A rational local energy for a three-term power-law potential in four dimensions

(a) A particle in four dimensions has H = −∇² + V with V = r³/2 − 2/r + 5/r² (ħ²/2m = 1). E₀ is its lowest energy with angular momentum ℓ = 1. Bound E₀ by Barta's inequality, with a polynomial factor in the positive function, and by a trial state.
(b) As in (a), with V = r³/2 − 4/r + 5/r².
(c) As in (a), with V = r³/2 − 16/r + 5/r².

Bounds are rounded outwards (lower ones down, upper ones up). Gaps and percentages come from the rounded numbers as printed.

(a) Writing ψ = rYf(r), with Y a spherical harmonic, makes f a radial function in 6 dimensions, with ∇²f = f″ + 5f′/r and weight r⁵.

If f > 0 and U = Hf/f, the energy of any gf is ∫f²(g′² + Ug²) with the same weight, so E₀ ≥ inf U.

Take f = φ = r e^(−2r). Then
  f′/φ = 1/r − 2
  ∇²f/φ = 4 − 14/r + 5/r²
  U = r³/2 − 4 + 12/r
  r(U − 11/2) = r⁴/2 − 19r/2 + 12 = (1/2)(r² − 17/6)² + (17/6)(r − 57/34)² + 7/306 ≥ 0
so E₀ ≥ 11/2 = 5.5.

Take f = (1 − 2r + 2r²)φ with φ = r e^(−7r/2). It is positive, as 2r² − 2r + 1 = (r − 1)² + r². Then
  f′/φ = −7r² + 13r − 15/2 + 1/r
  ∇²f/φ = 49r²/2 − 203r/2 + 469/4 − 97/(2r) + 5/r²
  U = (r⁵ − r⁴ + r³/2 − 49r²/2 + 195r/2 − 413/4 + 73/(2r))/(1 − 2r + 2r²)
  r(2r² − 2r + 1)(U − 25/4) = r⁶ − r⁵ + r⁴/2 − 37r³ + 110r² − 219r/2 + 73/2 = (r − 11/6)²[r(r − 1)²(r + 14/3) + (61/4)(r − 5/6)² + 4r/27 + 79/648] + (1/2)(r − 211/216)² + 1681/93312 ≥ 0
so E₀ ≥ 25/4 = 6.25.

Upper bound. The mean energy of any trial state is at least E₀. The state f = r e^(−a²r²/2) has ⟨rⁿ⁺²⟩/⟨rⁿ⟩ = (n + 8)/(2a²) and ⟨r⟩ = 35√π/(32a), and kinetic energy 7a²/3. So ⟨H⟩ = 7a²/3 + 315√π/(128a³) − 5√π·a/8 + 5a²/3, which has a minimum near a = 1.13, and a = 9/8 gives E₀ ≤ 189/64 + 140√π/81 − 45√π/64 + 135/64 < 6.88.

So 6.25 ≤ E₀ ≤ 6.88, a gap of 14% of the height above the bottom of the well (4.39). Numerically (uncertified) E₀ ≈ 6.875. On the same scale the lower bounds 5.50 and 6.25 miss it by 31% and 14%, and the upper by 0.11%.

(b) Take f = φ = r e^(−2r). Then
  f′/φ = 1/r − 2
  ∇²f/φ = 4 − 14/r + 5/r²
  U = r³/2 − 4 + 10/r
  r(U − 25/6) = r⁴/2 − 49r/6 + 10 = (r − 3/2)²(r²/2 + 3r/2 + 11/8) + 2(r − 89/48)² + 35/1152 ≥ 0
so E₀ ≥ 25/6 > 4.1666.

Take f = (1 − 9r/5 + 8r²/5)φ with φ = r e^(−18r/5). It is positive, as 8r²/5 − 9r/5 + 1 = (8/5)(r − 9/16)² + 79/160. Then
  f′/φ = −144r²/25 + 282r/25 − 36/5 + 1/r
  ∇²f/φ = 2592r²/125 − 10836r/125 + 2622/25 − 234/(5r) + 5/r²
  U = (4r⁵/5 − 9r⁴/10 + r³/2 − 2592r²/125 + 10036r/125 − 2242/25 + 169/(5r))/(1 − 9r/5 + 8r²/5)
  r(8r² − 9r + 5)(U − 5) = 4r⁶ − 9r⁵/2 + 5r⁴/2 − 3592r³/25 + 11161r²/25 − 2367r/5 + 169 = (r − 1)²[(r − 7/4)²(4r² + 35r/2 + 109/2) + 781r/800 + 1337/800] + (1/400)(r − 13)² ≥ 0
so E₀ ≥ 5.

Upper bound. The state f = r e^(−a²r²/2) has ⟨rⁿ⁺²⟩/⟨rⁿ⟩ = (n + 8)/(2a²) and ⟨r⟩ = 35√π/(32a), and kinetic energy 7a²/3. So ⟨H⟩ = 7a²/3 + 315√π/(128a³) − 5√π·a/4 + 5a²/3, which has a minimum near a = 1.16, and a = 7/6 gives E₀ ≤ 343/108 + 1215√π/784 − 35√π/24 + 245/108 < 5.6065.

So 5.0000 ≤ E₀ ≤ 5.6065, a gap of 13% of the height above the bottom of the well (4.63). Numerically (uncertified) E₀ ≈ 5.60405. On the same scale the lower bounds 4.1666 and 5.0000 miss it by 31% and 13%, and the upper by 0.053%.

(c) Take f = φ = r e^(−3r). Then
  f′/φ = 1/r − 3
  ∇²f/φ = 9 − 21/r + 5/r²
  U = r³/2 − 9 + 5/r
  r(U + 61/15) = r⁴/2 − 74r/15 + 5 = (1/2)(r² − 11/6)² + (11/6)(r − 74/55)² + 13/19800 ≥ 0
so E₀ ≥ −61/15 > −4.067.

Take f = (1 − 2r/5 + 12r²/5)φ with φ = r e^(−21r/5). It is positive, as 12r²/5 − 2r/5 + 1 = (1/25)(r − 5)² + 59r²/25. Then
  f′/φ = −252r²/25 + 222r/25 − 5 + 1/r
  ∇²f/φ = 5292r²/125 − 14742r/125 + 2079/25 − 171/(5r) + 5/r²
  U = (6r⁵/5 − r⁴/5 + r³/2 − 5292r²/125 + 9942r/125 − 1619/25 + 81/(5r))/(1 − 2r/5 + 12r²/5)
  r(12r² − 2r + 5)(U + 139/40) = 6r⁶ − r⁵ + 5r⁴/2 − 8499r³/50 + 39073r²/100 − 12257r/40 + 81 = (r − 3/2)²[(r − 2/3)²(6r² + 25r + 188/3) + 8(r − 1)² + 193r/900 + 4/27] + r²/25 + 37r/400 ≥ 0
so E₀ ≥ −139/40 = −3.475.

Upper bound. Take f = φ = r² e^(−15r/4), so that f′/φ = 2/r − 15/4. Averaging over the normalized φ², ⟨rⁿ⁺¹⟩/⟨rⁿ⟩ = 2(n + 10)/15, so ⟨1/r²⟩ = 25/32, ⟨1/r⟩ = 5/6 and ⟨r³⟩ = 704/225. Then
  kinetic = ⟨225/16 − 15/r + 4/r²⟩ = 225/16 − 25/2 + 25/8 = 75/16
  potential = ⟨r³/2 − 16/r + 5/r²⟩ = 352/225 − 40/3 + 125/32 = −56611/7200
and E₀ ≤ 75/16 − 56611/7200 = −22861/7200 < −3.175.

So −3.475 ≤ E₀ ≤ −3.175, a gap of 3.2% of the height above the bottom of the well (9.45). Numerically (uncertified) E₀ ≈ −3.2277. On the same scale the lower bounds −4.067 and −3.475 miss it by 8.9% and 2.6%, and the upper by 0.56%.